Testing the harmonic approximation for a quadratic-plus-quartic potential in two dimensions

(a) A particle in two dimensions has H = −∇² + V with V = 9r⁴ + 2r² (ħ²/2m = 1). E₀ is its lowest energy. Let C be the estimate of E₀ from the harmonic approximation at the minimum of V. Prove or refute the claim E₀ ≥ C.
(b) E₀ is its lowest energy with angular momentum ℓ = 1. The rest is as in (a).
(c) E₀ is its lowest energy with angular momentum ℓ = 2. The rest is as in (a).

Bounds are rounded outwards (lower ones down, upper ones up), and in the proof C is rounded towards E₀. Gaps and percentages come from the rounded numbers as printed.

(a) The ground state has no node, so work among radial states. Here ∇²ψ = ψ″ + ψ′/r, with weight r.

V is least at r = 0, where V ≈ 2r², a 2-dimensional oscillator. So C = 2√2 < 2.829.

For real W(r), integrating ‖ψ′ + Wψ‖² by parts gives H = A†A + U, with A = d/dr + W and U = V + div W − W², where div W = W′ + W/r (it is enough to treat ψ that vanish near r = 0). As A†A ≥ 0, E₀ ≥ inf U, and a number lies under U if the difference can be written with no negative term. With W = ar, U = 9r⁴ + (2 − a²)r² + 2a, and inf U is largest near a = 2.87. For W = 3r,
  div W = 6 and W² = 9r²
  U = 9r⁴ − 7r² + 6
  U − 37/8 = 9r⁴ − 7r² + 11/8 = 9(r² − 7/18)² + 1/72 ≥ 0
so E₀ ≥ 37/8 = 4.625. That exceeds C, so the claim is true here.

Upper bound. The mean energy of any trial state is at least E₀. The state ψ = e^(−ar²/2) has ⟨rⁿ⁺²⟩/⟨rⁿ⟩ = (n + 2)/(2a), and kinetic energy a. So ⟨H⟩ = a + 18/a² + 2/a, which has a minimum near a = 3.50, and a = 7/2 gives E₀ ≤ 7/2 + 72/49 + 4/7 = 543/98 < 5.541.

A more flexible state does better. Take ψ = (1 + 4r²/3)φ with φ = e^(−5r²/2), so that ψ′/φ = −20r³/3 − 7r/3. Averaging over the normalized φ², ⟨rⁿ⁺²⟩/⟨rⁿ⟩ = (n + 2)/10, so ⟨r²⟩ = 1/5, ⟨r⁴⟩ = 2/25, ⟨r⁶⟩ = 6/125 and ⟨r⁸⟩ = 24/625. Then
  norm = ⟨16r⁴/9 + 8r²/3 + 1⟩ = 32/225 + 8/15 + 1 = 377/225
  kinetic = ⟨400r⁶/9 + 280r⁴/9 + 49r²/9⟩ = 32/15 + 112/45 + 49/45 = 257/45
  potential = ⟨16r⁸ + 248r⁶/9 + 43r⁴/3 + 2r²⟩ = 384/625 + 496/375 + 86/75 + 2/5 = 6532/1875
and E₀ ≤ (257/45 + 6532/1875)/(377/225) = 51721/9425 < 5.488.

So 4.625 ≤ E₀ ≤ 5.488, a gap of 16% of the zero-point energy. Numerically (uncertified) E₀ ≈ 5.4830. On the same scale the lower bound misses it by 16%, and the upper bounds 5.541 and 5.488 by 1.1% and 0.091%. C ≈ 2.8284 lies below the numerical E₀ by 48% of that scale.

(b) Writing ψ = re^(iθ)f(r) makes f a radial function in 4 dimensions, with ∇²f = f″ + 3f′/r and weight r³.

V is least at r = 0, where V ≈ 2r², a 4-dimensional oscillator. So C = 4√2 < 5.66.

For real W(r), integrating ‖f′ + Wf‖² by parts gives H = A†A + U, with A = d/dr + W and U = V + div W − W², where div W = W′ + 3W/r (it is enough to treat f that vanish near r = 0). With W = ar, U = 9r⁴ + (2 − a²)r² + 4a, and inf U is largest near a = 3.51. For W = 3r,
  div W = 12 and W² = 9r²
  U = 9r⁴ − 7r² + 12
  U − 85/8 = 9r⁴ − 7r² + 11/8 = 9(r² − 7/18)² + 1/72 ≥ 0
so E₀ ≥ 85/8 > 10.62. That exceeds C, so the claim is true here.

Upper bound. The state f = e^(−ar²/2) has ⟨rⁿ⁺²⟩/⟨rⁿ⟩ = (n + 4)/(2a), and kinetic energy 2a. So ⟨H⟩ = 2a + 54/a² + 4/a, which has a minimum near a = 3.96, and a = 4 gives E₀ ≤ 8 + 27/8 + 1 = 99/8 < 12.38.

A more flexible state does better. Take f = (1 + r²)φ with φ = e^(−5r²/2), so that f′/φ = −5r³ − 3r. Averaging over the normalized φ², ⟨rⁿ⁺²⟩/⟨rⁿ⟩ = (n + 4)/10, so ⟨r²⟩ = 2/5, ⟨r⁴⟩ = 6/25, ⟨r⁶⟩ = 24/125 and ⟨r⁸⟩ = 24/125. Then
  norm = ⟨r⁴ + 2r² + 1⟩ = 6/25 + 4/5 + 1 = 51/25
  kinetic = ⟨25r⁶ + 30r⁴ + 9r²⟩ = 24/5 + 36/5 + 18/5 = 78/5
  potential = ⟨9r⁸ + 20r⁶ + 13r⁴ + 2r²⟩ = 216/125 + 96/25 + 78/25 + 4/5 = 1186/125
and E₀ ≤ (78/5 + 1186/125)/(51/25) = 3136/255 < 12.30.

So 10.62 ≤ E₀ ≤ 12.30, a gap of 14% of the height above the bottom of the well. Numerically (uncertified) E₀ ≈ 12.277. On the same scale the lower bound misses it by 13%, and the upper bounds 12.38 and 12.30 by 0.84% and 0.19%. C ≈ 5.657 lies below the numerical E₀ by 54% of that scale.

(c) Writing ψ = r²e^(2iθ)f(r) makes f a radial function in 6 dimensions, with ∇²f = f″ + 5f′/r and weight r⁵.

V is least at r = 0, where V ≈ 2r², a 6-dimensional oscillator. So C = 6√2 < 8.49.

For real W(r), integrating ‖f′ + Wf‖² by parts gives H = A†A + U, with A = d/dr + W and U = V + div W − W², where div W = W′ + 5W/r (it is enough to treat f that vanish near r = 0). With W = ar, U = 9r⁴ + (2 − a²)r² + 6a, and inf U is largest near a = 3.95. For W = 4r,
  div W = 24 and W² = 16r²
  U = 9r⁴ − 14r² + 24
  U − 167/9 = 9r⁴ − 14r² + 49/9 = 9(r² − 7/9)² ≥ 0
so E₀ ≥ 167/9 > 18.55. That exceeds C, so the claim is true here.

Upper bound. The state f = e^(−ar²/2) has ⟨rⁿ⁺²⟩/⟨rⁿ⟩ = (n + 6)/(2a), and kinetic energy 3a. So ⟨H⟩ = 3a + 108/a² + 6/a, which has a minimum near a = 4.32, and a = 9/2 gives E₀ ≤ 27/2 + 16/3 + 4/3 = 121/6 < 20.17.

A more flexible state does better. Take f = (1 + 6r²/5)φ with φ = e^(−27r²/10), so that f′/φ = −162r³/25 − 3r. Averaging over the normalized φ², ⟨rⁿ⁺²⟩/⟨rⁿ⟩ = 5(n + 6)/54, so ⟨r²⟩ = 5/9, ⟨r⁴⟩ = 100/243, ⟨r⁶⟩ = 2500/6561 and ⟨r⁸⟩ = 25000/59049. Then
  norm = ⟨36r⁴/25 + 12r²/5 + 1⟩ = 16/27 + 4/3 + 1 = 79/27
  kinetic = ⟨26244r⁶/625 + 972r⁴/25 + 9r²⟩ = 16 + 16 + 5 = 37
  potential = ⟨324r⁸/25 + 612r⁶/25 + 69r⁴/5 + 2r²⟩ = 4000/729 + 6800/729 + 460/81 + 10/9 = 1750/81
and E₀ ≤ (37 + 1750/81)/(79/27) = 4747/237 < 20.03.

So 18.55 ≤ E₀ ≤ 20.03, a gap of 7.4% of the height above the bottom of the well. Numerically (uncertified) E₀ ≈ 20.010. On the same scale the lower bound misses it by 7.3%, and the upper bounds 20.17 and 20.03 by 0.80% and 0.10%. C ≈ 8.485 lies below the numerical E₀ by 58% of that scale.